The Hartree–Fock weight in quartet AlGe, from energy moments

AlGe has a bond of 2.48 Å, with z pointing from Al to Ge. Ĥ is the Coulomb Hamiltonian of 7 electrons (38 more are frozen) in 8 orbitals: 10σ² 11σ² 12σ¹ 5π² of Hartree–Fock (ROHF) in cc-pVTZ, and the 3 virtual combinations closest to the STO-3G space. Its rounded integrals define a finite-basis problem, not the continuum one. Energies are in mEh, with totals counted from E(ROHF) = −2317.295 Eh. The spin-averaged Fock levels are 10σ −593 (80% on Ge), 11σ −380 (77% on Al), 12σ −135 (65% on Ge), 5π −118 (86% on Ge), 6π 246 (85% on Al) and 13σ 426 (65% on Al). Percentages are uncertified weights of orbitals on atoms and, below, of vectors in excitations i → a of the ROHF determinant (only the largest are listed).

ψ is the lowest of 352 ⁴A₂ states (in C₂v), with energy E₀. Bound w = |⟨Φ|ψ⟩|², for the ROHF determinant Φ, from its Lanczos coefficients a_k (diagonal) and b_k, which encode its energy moments, and a sharp floor under the second level. Bounds are rounded outwards. Widths are taken from the printed bounds; other table entries, intermediate steps and diagnostics use unrounded values.

As exceptions, (V/D)², the share of the variance and the share of the slack come from the printed numbers.

The second ⁴A₂ level (82% 11σ → 12σ), rounded down, is β = 96. A verified Cholesky factorization of Ĥ − β plus a rank-one term proves that only ψ lies below it (this step needs the whole matrix, and is not timed below). So w is Φ's whole weight below 96. These are the heaviest excitations in ψ, each with the norm V and mean energy D of its part of ĤΦ, and the first-order weight (V/D)² (all uncertified):
excitation | coupling V | energy D | (V/D)² | weight in ψ
11σ² → 6π² | 85 | 802 | 0.011 | 0.011
11σ 5π → 12σ 6π | 39 | 391 | 0.0099 | 0.0091
11σ → 13σ | 49 | 616 | 0.0063 | 0.0051
10σ 11σ → 5π 6π | 52 | 742 | 0.0049 | 0.0047
11σ → 12σ | 0 | – | 0 | 0.0031

Their V² make up 51% of the variance, b₁² = 164.77². With a₁ = 0, Cantelli's inequality gives w ≥ 96²/(96² + 164.77²) ≈ 0.253. Next, a₂ = 882.84, so the Ritz values are 441.42 ∓ √(441.42² + 164.77²) = −29.75 and 912.59. As E₀ is below the first, averaging (Ĥ − 912.59)² in Φ gives w ≤ (164.77² + 912.59²)/942.34² ≈ 0.969 (Gauss). For the other side, the pivots of the Lanczos matrix minus β start from d₁ = −96, with d₂ = 882.84 − 96 + 164.77²/96 = 1069.6. Closing the chain with a* = β + b₂²/d₂ = 96 + 336.58²/1069.6 = 201.9 makes β an eigenvalue, with the levels −54.7, 96 and 1043.5 (Gauss–Radau) and the lowest eigenvector (1, −0.3321, 0.4356). No spectrum with these moments has less weight below β (Chebyshev–Markov–Stieltjes), so w ≥ 1/(1 + 0.3321² + 0.4356²) ≈ 0.769.

Repeating this for 10 steps (2 ms to find a_k and b_k), the lowest levels also enclose E₀ (Lehmann, Ritz). The last column uses the uncertified w = 0.94937:
k | a_k | b_k | d_k | a* | E₀ ≥ | E₀ ≤ | w ≥ | w ≤ | width/(1 − w)
1 | 0 | 165 | −96 | −187 | −282.9 | 0 | 0.253 | 1 | 15
2 | 883 | 337 | 1070 | 202 | −54.8 | −29.7 | 0.769 | 0.969 | 4.0
3 | 1417 | 659 | 1215 | 454 | −37.7 | −32.4 | 0.906 | 0.961 | 1.1
4 | 1600 | 842 | 1146 | 714 | −34.9 | −33.0 | 0.936 | 0.958 | 0.43
5 | 1486 | 751 | 772 | 826 | −34.21 | −33.46 | 0.944 | 0.956 | 0.24
6 | 1496 | 741 | 671 | 914 | −34.03 | −33.68 | 0.9469 | 0.9529 | 0.12
7 | 1843 | 988 | 929 | 1147 | −33.96 | −33.78 | 0.9481 | 0.9516 | 0.069
8 | 2162 | 956 | 1015 | 997 | −33.917 | −33.836 | 0.9488 | 0.9507 | 0.038
9 | 1768 | 831 | 771 | 991 | −33.902 | −33.864 | 0.94918 | 0.95014 | 0.019
10 | 1754 | 946 | 763 | 1269 | −33.896 | −33.877 | 0.94931 | 0.94983 | 0.010

At k = 3, 79% of the slack is in the lower bound, whose spectrum puts 0.061 at 96. The true second level has 0.0068, and the heaviest excited levels have 0.0068 at 97 (82% 11σ → 12σ), 0.0043 at 225 (77% 10σ → 12σ) and 0.0055 at 775 (19% 10σ 11σ → 12σ 13σ), uncertified. Lowering β to 31 or −8 would leave w ≥ 0.791 or 0.404. Knowing E₀ = −33.89 would give Eckart's w ≥ 96/129.89 ≈ 0.739, and Gordon's w ≤ 1/(1 + (33.89/164.77)²) ≈ 0.960, and then [0.929, 0.955] at k = 2, [0.9447, 0.9525] at k = 3 and [0.9476, 0.9509] at k = 4.

Varying Al–Ge, with new orbitals each time:
Al–Ge | b₁ | a₂ | b₂ | β | w ≥ (Cantelli) | w at k = 2 | w later | heaviest excitation
2.20 Å | 172 | 953 | 388 | 84 | 0.192 | [0.702, 0.971] | [0.9496, 0.9532] at k = 7 | 1.2% 11σ 5π → 12σ 6π
2.48 Å | 165 | 883 | 337 | 96 | 0.253 | [0.769, 0.969] | [0.9481, 0.9516] at k = 7 | 1.1% 11σ² → 6π²
2.90 Å | 156 | 808 | 264 | 121 | 0.374 | [0.856, 0.967] | [0.9524, 0.9554] at k = 6 | 1.5% 11σ² → 6π²
3.30 Å | 150 | 769 | 206 | 142 | 0.472 | [0.906, 0.966] | [0.9559, 0.9590] at k = 5 | 1.7% 11σ² → 6π²
4.00 Å | 144 | 756 | 149 | 125 | 0.430 | [0.928, 0.968] | [0.9615, 0.9644] at k = 4 | 2.1% 11σ² → 6π²